Where Temple's bound loses for ¹A₁, ³A₁ and ³B₂ in two electrons on charges 1, 3/2, 1, 1 and 1 (centred square, R = 2 bohr)

Two electrons move in the continuum around fixed point charges: X(2), X(3), X(4) and X(5) go round a square, at a distance R from X(1) at its centre, where R = 2. In atomic units Ĥ = h₁ + h₂ + 1/r₁₂, with h = −∇²/2 − 1/r_X(1) − (3/2)/r_X(2) − 1/r_X(3) − 1/r_X(4) − 1/r_X(5). Energies omit the Coulomb energy among the centres, 3·1/2 + (3/2)/2 + 2·1/2.828 + 2·(3/2)/2.828 + 1/4 + (3/2)/4 ≈ 4.643. The point group is C2v, with X(1) at (0, 0, −0.18), X(2) at (0, 0, 1.82), X(3) at (0, 2.00, −0.18) and X(4) at (0, 0, −2.18) and the others placed by symmetry. In each of the sectors ¹A₁ (totally symmetric), ³A₁ and ³B₂ (transforming like y), the levels are E₀ ≤ E₁ ≤ …, with each multiplet counted once. How is a trial function's residual spread over kinetic energy, and what does weighting it gain?

Bounds are rounded outwards (lower ones and ρ down, upper ones up), and gaps and percentages come from the printed numbers. Gaps, w and w·m are rounded up, and shares of ‖r‖² down.

Certified lower bounds on the levels of h include −2.8177 (1a₁), −2.3914 (2a₁), −2.1107 (1b₂), −1.8550 (3a₁), −1.7251 (4a₁) and −1.4018 (2b₂). Their sums bound the levels of Ĥ, as the repulsion is positive. Bazley's projection, 1/r₁₂ ≥ (Q r₁₂ Q)⁻¹ with Q spanned by the pairs of 31 orbitals, restores part of it:

sector | some low configurations without repulsion | Bazley's E₀ ≥ | Bazley's E₁ ≥
¹A₁ | (1a₁)² −5.6354, 1a₁ 2a₁ −5.2091, (2a₁)² −4.7828 | −5.0469 | −4.5583
³A₁ | 1a₁ 2a₁ −5.2091, 1a₁ 3a₁ −4.6727, 1a₁ 4a₁ −4.5428 | −4.8021 | −4.2987
³B₂ | 1a₁ 1b₂ −4.9284, 2a₁ 1b₂ −4.5021, 1a₁ 2b₂ −4.2195 | −4.5300 | −4.1214

For a normalized ψ of K symmetrized correlated Gaussians, λ = ⟨Ĥ⟩ is an upper bound and r = (Ĥ − λ)ψ is the residual. If λ < ρ ≤ E₁, then (Ĥ − E₀)(Ĥ − ρ) ≥ 0, which gives Temple's E₀ ≥ λ − ‖r‖²/(ρ − λ). Even with half its kinetic energy, h is certified to stay above −4.5. So with T the electrons' kinetic energy and any s > 0, Ĥ + c ≥ (T + s)/2 for c = 9 + s/2. Dividing the product by Ĥ + c discounts the residual's short wavelengths, and gives the weighted bound E₀ ≥ λ − μ(ρ + c)/(ρ − λ) for a certified μ ≥ 2⟨r|(T + s)⁻¹|r⟩. Both norms are rounded up far enough to cover the rounding of λ.

Both norms come from m(t) = ⟨r|exp(−tT)|r⟩, in which kinetic energies above about 1/t are damped: ‖r‖² = m(0), and μ must be at least 2∫exp(−st)m(t)dt over t > 0. That integrand is convex, so trapezoids overestimate it, and any μ ≥ Σ w·m will do. The weight w is exp(−st) times the lengths of the intervals beside t, with 2/s for the unbounded one. Each sector's first table has m for several bases, and that sum for the largest, all rounded up. Its second compares some smaller bases' gaps with their error, estimated by the height δ of their λ above the best one.

¹A₁ has ρ = −4.559, s = 2 and c = 10:

t | m, K = 16 | m, K = 64 | m, K = 256 | w | w·m
0 | 0.743 | 0.236 | 0.0391 | 2.00×10⁻⁵ | 7.82×10⁻⁷
2×10⁻⁵ | not computed | not computed | 0.00616 | 0.000100 | 6.16×10⁻⁷
0.0001 | not computed | not computed | 0.00223 | 0.000480 | 1.08×10⁻⁶
0.0005 | not computed | 0.0430 | 0.000772 | 0.00190 | 1.47×10⁻⁶
0.002 | 0.242 | 0.0190 | 0.000279 | 0.00947 | 2.65×10⁻⁶
0.01 | 0.103 | 0.00586 | 8.43×10⁻⁵ | 0.0471 | 3.98×10⁻⁶
0.05 | 0.0329 | 0.00148 | 2.33×10⁻⁵ | 0.172 | 4.01×10⁻⁶
0.2 | 0.00726 | 0.000308 | 4.28×10⁻⁶ | 0.637 | 2.73×10⁻⁶
1 | 0.000597 | 2.30×10⁻⁵ | 2.51×10⁻⁷ | 0.244 | 6.13×10⁻⁸

The sum is at most 1.74×10⁻⁵. With μ = 1.74×10⁻⁵ and λ = −5.026340 the gap is 1.74×10⁻⁵·5.441/0.467340 ≤ 0.000203, against Temple's 0.0391/0.467340 ≤ 0.0837. So E₀ ∈ [−5.026543, −5.026340].

K | λ | δ | ‖r‖² | μ | Temple gap/δ | weighted gap/δ
2 | −4.876 | 0.150 | 1.74 | 0.215 | 37 | 25
4 | −4.948 | 0.0783 | 1.40 | 0.114 | 46 | 20
8 | −4.994 | 0.0323 | 1.09 | 0.0556 | 78 | 22
16 | −5.016 | 0.0103 | 0.743 | 0.0192 | 158 | 22
32 | −5.0235 | 0.00284 | 0.503 | 0.00612 | 381 | 25

³A₁ has ρ = −4.299, s = 2 and c = 10:

t | m, K = 16 | m, K = 64 | m, K = 256 | w | w·m
0 | 0.790 | 0.212 | 0.0386 | 2.00×10⁻⁵ | 7.72×10⁻⁷
2×10⁻⁵ | not computed | not computed | 0.00422 | 0.000100 | 4.22×10⁻⁷
0.0001 | not computed | not computed | 0.00137 | 0.000480 | 6.58×10⁻⁷
0.0005 | not computed | 0.0323 | 0.000462 | 0.00190 | 8.78×10⁻⁷
0.002 | 0.212 | 0.0134 | 0.000185 | 0.00947 | 1.76×10⁻⁶
0.01 | 0.0873 | 0.00387 | 6.15×10⁻⁵ | 0.0471 | 2.90×10⁻⁶
0.05 | 0.0247 | 0.000977 | 1.75×10⁻⁵ | 0.172 | 3.01×10⁻⁶
0.2 | 0.00628 | 0.000202 | 3.38×10⁻⁶ | 0.637 | 2.16×10⁻⁶
1 | 0.000487 | 1.38×10⁻⁵ | 1.85×10⁻⁷ | 0.244 | 4.52×10⁻⁸

The sum is at most 1.27×10⁻⁵. With μ = 1.27×10⁻⁵ and λ = −4.795632 the gap is 1.27×10⁻⁵·5.701/0.496632 ≤ 0.000146, against Temple's 0.0386/0.496632 ≤ 0.0778. So E₀ ∈ [−4.795778, −4.795632].

K | λ | δ | ‖r‖² | μ | Temple gap/δ | weighted gap/δ
2 | −4.657 | 0.139 | 1.99 | 0.182 | 40 | 21
4 | −4.725 | 0.0706 | 1.93 | 0.116 | 64 | 22
8 | −4.769 | 0.0266 | 1.35 | 0.0461 | 108 | 21
32 | −4.7937 | 0.00193 | 0.520 | 0.00413 | 545 | 25
64 | −4.79532 | 0.000312 | 0.212 | 0.000779 | 1369 | 29

³B₂ has ρ = −4.122, s = 2 and c = 10:

t | m, K = 16 | m, K = 64 | m, K = 256 | w | w·m
0 | 0.541 | 0.140 | 0.0283 | 2.00×10⁻⁵ | 5.66×10⁻⁷
2×10⁻⁵ | not computed | not computed | 0.00318 | 0.000100 | 3.18×10⁻⁷
0.0001 | not computed | not computed | 0.00135 | 0.000480 | 6.48×10⁻⁷
0.0005 | not computed | 0.0171 | 0.000479 | 0.00190 | 9.11×10⁻⁷
0.002 | 0.158 | 0.00796 | 0.000188 | 0.00947 | 1.79×10⁻⁶
0.01 | 0.0532 | 0.00304 | 6.63×10⁻⁵ | 0.0471 | 3.13×10⁻⁶
0.05 | 0.0199 | 0.000925 | 1.95×10⁻⁵ | 0.172 | 3.36×10⁻⁶
0.2 | 0.00591 | 0.000226 | 3.76×10⁻⁶ | 0.637 | 2.40×10⁻⁶
1 | 0.000523 | 1.57×10⁻⁵ | 1.89×10⁻⁷ | 0.244 | 4.62×10⁻⁸

The sum is at most 1.32×10⁻⁵. With μ = 1.32×10⁻⁵ and λ = −4.522303 the gap is 1.32×10⁻⁵·5.878/0.400303 ≤ 0.000194, against Temple's 0.0283/0.400303 ≤ 0.0707. So E₀ ∈ [−4.522497, −4.522303].

K | λ | δ | ‖r‖² | μ | Temple gap/δ | weighted gap/δ
1 | −4.298 | 0.224 | 0.970 | 0.228 | 25 | 34
2 | −4.358 | 0.164 | 0.864 | 0.146 | 22 | 22
4 | −4.459 | 0.0633 | 1.16 | 0.101 | 54 | 28
8 | −4.500 | 0.0223 | 0.874 | 0.0388 | 104 | 27
32 | −4.5208 | 0.00150 | 0.311 | 0.00321 | 520 | 32

At most 2.72 m(t) of ‖r‖² can lie at kinetic energies T < 1/t, so the rest lies higher. That share is shown for the largest basis, using a lower bound on its ‖r‖². The table also gives the factors by which the error and the two norms fall as K grows, and the enclosure's width relative to the ionization energy (the ion's ground energy, from a separate trial function, less this level's upper bound: −2.816 + 5.026 = 2.210 for ¹A₁, −2.816 + 4.795 = 1.979 for ³A₁, −2.816 + 4.522 = 1.706 for ³B₂).

sector | share of ‖r‖² | K | δ falls by | μ by | ‖r‖² by | width | seconds for the largest basis
¹A₁ | 1 − 2.72·0.00223/0.0390 ≥ 84% at T > 10000 | 8 → 32 | 11 | 9.1 | 2.2 | 0.0092% | 65
³A₁ | 1 − 2.72·0.00422/0.0385 ≥ 70% at T > 50000 | 8 → 64 | 85 | 59 | 6.4 | 0.0074% | 62
³B₂ | 1 − 2.72·0.00135/0.0282 ≥ 86% at T > 10000 | 4 → 32 | 42 | 31 | 3.7 | 0.011% | 67